Order of two Bloch levels at Γ in a simple cubic lattice with space group Pa3̄

A particle in the infinite continuum has H = −∇² + V, with

V = −1.5 C₁ − 2 C₂
C₁ = cos(2x + y) − cos(2x − y) + cyclic
C₂ = cos 3x cos y cos z + cyclic

Lengths are in units of a/2π and energies of (2πħ/a)²/2m, for a cube of side a. Reciprocal vectors G = (h, j, l) have integer entries, and |G|² = h² + j² + l².

At Bloch vector k = (0, 0, 0), sector A is even under (x, y, z) → (−x, −y, −z), and odd under (x + π, y, −z + π) and (−x + π, y + π, z). Sector B is even under (x, −y + π, z + π) and (x + π, y, −z + π), and odd under (−x + π, y + π, z). Bound their lowest levels, E_A and E_B, and Δ = E_B − E_A. “+ cyclic” adds the two images, under x → y → z → x, of all the terms before it in its sum.

Bounds and percentage ranges are rounded outwards (lower limits down, upper ones up). Percentages, and bounds on Δ for this V, come from the printed numbers.

Term by term V ≥ −(1.5×6 + 2×3) = −15, and subdividing the cell proves V ≥ v = −8.97.

Sector A has symmetrized waves of kinetic energy 1, 2, 2, …, of which 22 are needed.

function | kinetic energy t | mean square
f₁ = cos x | 1 | 1/2
f₂ = sin x sin y | 2 | 1/4
f₃ = sin x cos y sin z | 3 | 1/8
f₄ = cos x cos 2y | 5 | 1/4
f₅ = sin y sin 2z | 5 | 1/4
f₆ = cos 2x cos y cos z | 6 | 1/8
f₇ = cos x sin 2y sin z | 6 | 1/8
f₈ = sin 2x sin 2z | 8 | 1/4
f₉ = cos 3x | 9 | 1/2
f₁₀ = sin 2x sin 2y cos z | 9 | 1/8
f₁₁ = cos 2x sin y sin 2z | 9 | 1/8
f₁₂ = sin 3x sin y | 10 | 1/4
f₁₃ = cos 3y cos z | 10 | 1/4
f₁₄ = cos y cos 3z | 10 | 1/4
f₁₅ = sin x cos 3y sin z | 11 | 1/8
f₁₆ = cos 3x cos 2y | 13 | 1/4
f₁₇ = cos 2x cos 3y cos z | 14 | 1/8
f₁₈ = cos 2x cos y cos 3z | 14 | 1/8
f₁₉ = sin 2x sin 2y cos 3z | 17 | 1/8
f₂₀ = cos 4x cos y cos z | 18 | 1/8
f₂₁ = sin 4x sin 2y cos z | 21 | 1/8
f₂₂ = sin 2x sin 4y cos z | 21 | 1/8

C₁f₁ = −f₂ − 2 f₇ − f₈ − f₁₂
C₂f₁ = (1/2) f₆ + (1/2) f₁₃ + (1/2) f₁₄ + (1/2) f₁₇ + (1/2) f₁₈ + (1/2) f₂₀
Vf₁ = 1.5 f₂ − f₆ + 3 f₇ + 1.5 f₈ + 1.5 f₁₂ − f₁₃ − f₁₄ − f₁₇ − f₁₈ − f₂₀
C₁f₂ = −(1/2) f₁ − f₃ + (1/2) f₄ − f₅ + (1/2) f₉ + f₁₁ + f₁₅ − (1/2) f₁₆
C₂f₂ = −(1/2) f₁₀ + (1/4) f₁₉ + (1/4) f₂₁ + (1/4) f₂₂
Vf₂ = 0.75 f₁ + 1.5 f₃ − 0.75 f₄ + 1.5 f₅ − 0.75 f₉ + f₁₀ − 1.5 f₁₁ − 1.5 f₁₅ + 0.75 f₁₆ − 0.5 f₁₉ − 0.5 f₂₁ − 0.5 f₂₂

So f₁ has energy θ = 1, and squared couplings (after normalization) w₂ = 1.5²/2 = 1.125, w₆ = 1²/4 = 0.25, w₇ = 3²/4 = 2.25, w₈ = 1.5²/2 = 1.125, w₁₂ = 1.5²/2 = 1.125, w₁₃ = 1²/2 = 0.5, w₁₄ = 1²/2 = 0.5, w₁₇ = 1²/4 = 0.25, w₁₈ = 1²/4 = 0.25 and w₂₀ = 1²/4 = 0.25. Orthogonal to f₁ and f₂, H ≥ t + v ≥ 2 − 8.97 = −6.97. So E = −6.98 is a lower bound if the Schur complement of H − E on f₁ and f₂ is nonnegative. Each other function lowers that by at most the product of its couplings over t + v − E, which leaves 1/2 × [[a, b], [b, c]], with
a = 7.98 − 2.5/4.01 − 1.125/6.01 − 2.125/8.01 − 0.5/12.01 − 0.25/16.01 ≥ 6.846
c = 4.49 − 0.5625/1.01 − 1.40625/3.01 − 1.375/7.01 − 0.5625/9.01 − 0.28125/11.01 − 0.0625/15.01 − 0.125/19.01 ≥ 3.171
b = 0.75
As a > 0 and ac ≥ b², E_A ≥ −6.98. From above, f₁ + u f₂ has energy (1 + 1.5 u + u²)/(1 + 0.5 u²), and u = −0.9 gives E_A ≤ 0.33.

Sector B starts at t = 1, 2, 3, …, of which 22 are needed.

function | t | mean square
g₁ = sin y | 1 | 1/2
g₂ = cos y sin z | 2 | 1/4
g₃ = sin x cos y cos z | 3 | 1/8
g₄ = sin 2x | 4 | 1/2
g₅ = cos x sin 2z | 5 | 1/4
g₆ = sin y cos 2z | 5 | 1/4
g₇ = cos x sin 2y cos z | 6 | 1/8
g₈ = sin x sin y sin 2z | 6 | 1/8
g₉ = sin 2x cos 2y | 8 | 1/4
g₁₀ = sin 2x sin 2y sin z | 9 | 1/8
g₁₁ = sin 3y | 9 | 1/2
g₁₂ = cos 3y sin z | 10 | 1/4
g₁₃ = sin x cos y cos 3z | 11 | 1/8
g₁₄ = cos 3x sin 2z | 13 | 1/4
g₁₅ = sin 3y cos 2z | 13 | 1/4
g₁₆ = cos 3x sin 2y cos z | 14 | 1/8
g₁₇ = cos x sin 2y cos 3z | 14 | 1/8
g₁₈ = cos 3x cos 2y sin 2z | 17 | 1/8
g₁₉ = cos x sin 4z | 17 | 1/4
g₂₀ = cos x sin 4y cos z | 18 | 1/8
g₂₁ = cos x cos 4y sin 2z | 21 | 1/8
g₂₂ = cos x cos 2y sin 4z | 21 | 1/8

C₁g₁ = −g₂ − g₄ − 2 g₈ + g₉ + g₁₂
C₂g₁ = −(1/2) g₇ + (1/2) g₁₆ + (1/2) g₁₇ + (1/2) g₂₀
Vg₁ = 1.5 g₂ + 1.5 g₄ + g₇ + 3 g₈ − 1.5 g₉ − 1.5 g₁₂ − g₁₆ − g₁₇ − g₂₀
C₁g₂ = −(1/2) g₁ − g₃ + (1/2) g₆ − g₁₀ − (1/2) g₁₁ + g₁₃ + (1/2) g₁₅
C₂g₂ = −(1/4) g₅ + (1/4) g₁₄ + (1/4) g₁₈ + (1/4) g₁₉ + (1/4) g₂₁ + (1/4) g₂₂
Vg₂ = 0.75 g₁ + 1.5 g₃ + 0.5 g₅ − 0.75 g₆ + 1.5 g₁₀ + 0.75 g₁₁ − 1.5 g₁₃ − 0.5 g₁₄ − 0.75 g₁₅ − 0.5 g₁₈ − 0.5 g₁₉ − 0.5 g₂₁ − 0.5 g₂₂

Here θ = 1, and w₂ = 1.5²/2 = 1.125, w₄ = 1.5² = 2.25, w₇ = 1²/4 = 0.25, w₈ = 3²/4 = 2.25, w₉ = 1.5²/2 = 1.125, w₁₂ = 1.5²/2 = 1.125, w₁₆ = 1²/4 = 0.25, w₁₇ = 1²/4 = 0.25 and w₂₀ = 1²/4 = 0.25. Keeping g₁ and g₂, with E = −6.14 below 3 − 8.97:
a = 7.14 − 2.25/1.17 − 2.5/3.17 − 1.125/5.17 − 1.125/7.17 − 0.5/11.17 − 0.25/15.17 ≥ 3.992
c = 4.07 − 0.5625/0.17 − 0.40625/2.17 − 1.125/6.17 − 0.5625/8.17 − 0.40625/10.17 − 0.1875/14.17 − 0.125/18.17 ≥ 0.262
b = 0.75
As a > 0 and ac ≥ b², E_B ≥ −6.14. From above, g₁ + u g₂ has energy (1 + 1.5 u + u²)/(1 + 0.5 u²), and u = −0.9 gives E_B ≤ 0.33.

So far −6.47 ≤ Δ ≤ 7.31, which leaves the order open. Now let P project on a sector's n functions of least kinetic energy, listed above or not. Ritz's upper bound ignores the rest. Schur's lower bound keeps the couplings to them, but lowers V to −8.97 among them. Aronszajn's lowers W = V + 8.97 ≥ 0 to WP(PWP)⁻¹PW, and also bounds the second level, which Temple's inequality needs.

sector | n | Ritz (upper) | Schur | Aronszajn | Temple | (upper − best lower)/splitting | time
A | 1 | 1.00 | −7.14 | −6.99 | no bound | 1.2×10⁴% | 13 ms
A | 3 | 0.33 | −6.35 | −6.01 | no bound | 9238% | 15 ms
A | 7 | −0.14 | −4.19 | −3.49 | no bound | 4881% | 16 ms
A | 19 | −1.05 | −1.63 | −1.52 | −3.61 | 685% | 33 ms
A | 43 | −1.253 | −1.324 | −1.317 | −1.800 | 93% | 33 ms
A | 100 | −1.2978 | −1.3004 | −1.3003 | −1.3369 | 3.6% | 78 ms
A | 224 | −1.299847 | −1.299870 | −1.299870 | −1.300476 | 0.034% | 0.3 s
B | 1 | 1.00 | −7.16 | −6.99 | no bound | 1.2×10⁴% | 10 ms
B | 3 | 0.20 | −5.52 | −5.12 | no bound | 7752% | 13 ms
B | 7 | −0.30 | −4.26 | −3.52 | no bound | 4692% | 17 ms
B | 16 | −0.95 | −1.97 | −1.77 | −4.54 | 1195% | 22 ms
B | 38 | −1.308 | −1.403 | −1.393 | −1.766 | 124% | 56 ms
B | 86 | −1.3641 | −1.3698 | −1.3694 | −1.4176 | 7.7% | 0.2 s
B | 193 | −1.368460 | −1.368516 | −1.368514 | −1.369459 | 0.079% | 0.3 s

Hence −0.068667 ≤ Δ ≤ −0.068590, and B is lower. The table's percentages take the splitting as 0.0686285.

First-order perturbation theory gives Δ = 0, missing the splitting. Second order gives 1 − 1.125/1 − 2.5/5 − 1.125/7 − 2.125/9 − 0.5/13 − 0.25/17 ≈ −1.0750 for A, which is provably too high, by 327% to 328% of |Δ|. For B it gives 1 − 1.125/1 − 2.25/3 − 2.5/5 − 1.125/7 − 1.125/9 − 0.5/13 − 0.25/17 ≈ −1.7139, which is provably too low, by 502% to 504% of |Δ|.

With λV in place of V, the two unrounded second-order sums predict Δ ≈ −0.6389 λ².

λ | predicted | certified Δ
−1 | −0.639 | [−0.0687, −0.0686]
0.25 | −0.0399 | [−0.0353, −0.0352]
0.5 | −0.160 | [−0.0890, −0.0889]
1 | −0.639 | [−0.0687, −0.0685]
2 | −2.56 | [−0.0131, −0.0118]
4 | −10.2 | [−0.021, 0.020]